24 strictly correlated electrons in a three-dimensional harmonic dot

In continuous three-dimensional space, 24 electrons have the angle-averaged density ρ of oscillator orbitals of unit length. By radial nodes and angular momentum, the occupations are 2 in (0, 0), 6 in (0, 1), 2 in (1, 0), 10 in (0, 2) and 4 in (1, 1). Pairs at distance d repel with w = 1/d. V is the least mean repulsion of any plan, a joint distribution of the 24 positions with density ρ.

Bounds on V are rounded outwards (lower ones down, upper ones up), and percentages come from the printed numbers unless stated otherwise.

A first bound uses only ∫r²ρ = 2·1.5 + 6·2.5 + 2·3.5 + 10·3.5 + 4·4.5 = 78. As Σ_{i<j} d² = 24Σ|r_i|² − |Σr_i|², the mean d² of the 276 pairs is at most (2/23)·78 ≈ 6.78, and since w is falling and convex in d², V is at least 276 times w at that d²: V ≥ 105.

Upper bounds. The mean number N(r) within r is 1, 2, … at r = 0.638, 0.811, 0.938, 1.04, 1.14, 1.23, 1.31, 1.39, 1.46, 1.54, 1.61, 1.68, 1.75, 1.82, 1.90, 1.97, 2.05, 2.13, 2.22, 2.32, 2.43, 2.58, 2.79. Cut ρ into 2400 thin shells of equal weight, deal them into 100 equally likely configurations, optimize each one's angles and rotate it at random. Placing electrons at N(r) = t, 1 + t, 2 + t, … for 0 < t < 1 gives V ≤ 128.853, the zigzag t, 2 − t, 2 + t, 4 − t, 4 + t, … gives 128.793, and annealing the deal gives 128.755 (17 s).

Lower bounds. Suppose w ≥ g = u(r) + u(r′) + Σ_{l≤L} K_l(r, r′) P_l(cos θ) at all radii and mutual angles θ, where each kernel K_l is positive semidefinite. Summed over all pairs and self-pairs, its term is a sum of squared multipole moments, which average at least those of ρ (zero for l > 0). So V ≥ 23∫ρu + ½∬ρρK₀ − ½Σ∫ρK_l(r, r). A semidefinite program finds g in 22 radial splines, and interval arithmetic checks it everywhere, lowering it slightly where needed. Gaps to the best plan are relative to its repulsion:
L | unknowns | V ≥ | gap | time | g at r = r′ = 1.7
0 | 253 | 88.188 | 32% | 6 s | 0.294
1 | 506 | 117.206 | 9.0% | 15 s | 0.416 + 0.198 cos θ
2 | 759 | 123.972 | 3.7% | 13 s | 0.455 + 0.253 cos θ + 0.093 P₂
3 | 1012 | 127.310 | 1.1% | 17 s | 0.483 + 0.307 cos θ + 0.157 P₂ + 0.065 P₃
4 | 1265 | 128.289 | 0.36% | 18 s | 0.497 + 0.334 cos θ + 0.195 P₂ + 0.097 P₃ + 0.032 P₄
6 | 1771 | 128.645 | 0.085% | 32 s | 0.509 + 0.359 cos θ + 0.230 P₂ + 0.131 P₃ + 0.063 P₄ + 0.023 P₅ + 0.005 P₆
8 | 2277 | 128.647 | 0.084% | 44 s | 0.509 + 0.358 cos θ + 0.230 P₂ + 0.131 P₃ + 0.063 P₄ + 0.023 P₅ + 0.005 P₆
Terms of g under 0.0005 in size are left out.

So 128.647 ≤ V ≤ 128.755. What follows is uncertified. In the best plan, multipole fluctuations account for 2% of the unrounded gap (l = 1), 4% (l = 2), 5% (l = 3), 6% (l = 4), 5% (l = 5) and 6% (l = 6). The rest is any other l, w − g on the plan's pairs, and discretization.

The bound's derivative approximates the Kantorovich potential v = δV/δρ; a trap −v would balance the repulsion. The last three columns are averages over the best plan, for an electron at r and for the count within r:
r | N(r) | ρ | v − v(3.2) | r² × outward force | distance to nearest neighbour | count's variance
0.37 | 0.19 | 0.92 | 8.21 | 0.18 | 1.1 | 0.2
0.54 | 0.61 | 0.92 | 7.93 | 0.57 | 1.1 | 0.2
0.95 | 3.11 | 0.78 | 6.88 | 2.75 | 1.1 | 1.1
1.2 | 5.68 | 0.64 | 6.06 | 5.01 | 1.2 | 0.8
1.4 | 8.15 | 0.53 | 5.35 | 7.19 | 1.2 | 2.4
1.6 | 10.86 | 0.43 | 4.61 | 9.43 | 1.3 | 2.2
1.8 | 13.67 | 0.34 | 3.88 | 11.58 | 1.3 | 2.6
2 | 16.39 | 0.26 | 3.18 | 13.59 | 1.4 | 1.9
2.2 | 18.80 | 0.18 | 2.53 | 15.31 | 1.5 | 0.9
2.4 | 20.74 | 0.11 | 1.92 | 16.70 | 1.6 | 1.2
2.9 | 23.32 | 0.024 | 0.635 | 19.10 | 1.8 | 0.4
3.2 | 23.80 | 0.0069 | 0 | 20.08 | 2.0 | 0.2

How closely the rounded series for g follow w at r = r′ = 1.7 (rounded and not yet lowered, they can slightly exceed it):
θ | w | L = 1 | L = 2 | L = 4 | L = 8
15° | 2.253 | 0.607 | 0.783 | 1.095 | 1.225
30° | 1.136 | 0.587 | 0.732 | 0.940 | 1.000
45° | 0.769 | 0.556 | 0.657 | 0.752 | 0.762
60° | 0.588 | 0.515 | 0.570 | 0.588 | 0.587
75° | 0.483 | 0.467 | 0.483 | 0.477 | 0.482
90° | 0.416 | 0.416 | 0.409 | 0.412 | 0.416
105° | 0.371 | 0.365 | 0.352 | 0.371 | 0.371
120° | 0.340 | 0.317 | 0.317 | 0.339 | 0.340
150° | 0.304 | 0.245 | 0.294 | 0.299 | 0.305
180° | 0.294 | 0.218 | 0.295 | 0.293 | 0.295

Each program's dual is a relaxed pair distribution. In any plan 24 + 2⟨Σ_{i<j} P_l(cos θ)⟩ is a mean square, but these distributions need to keep it nonnegative only for l ≤ L:
l | L = 1 | L = 2 | L = 4 | L = 8 | plan
1 | 0.1 | 0.04 | 0.2 | 0.2 | 0.1
2 | −247 | 1.2 | 0.2 | 0.4 | 0.4
3 | 58 | −254 | 1.7 | 0.5 | 0.9
4 | 222 | 206 | 8 | 10 | 9
5 | −17 | 18 | −102 | 5 | 7
6 | −132 | 186 | 152 | 2.8 | 6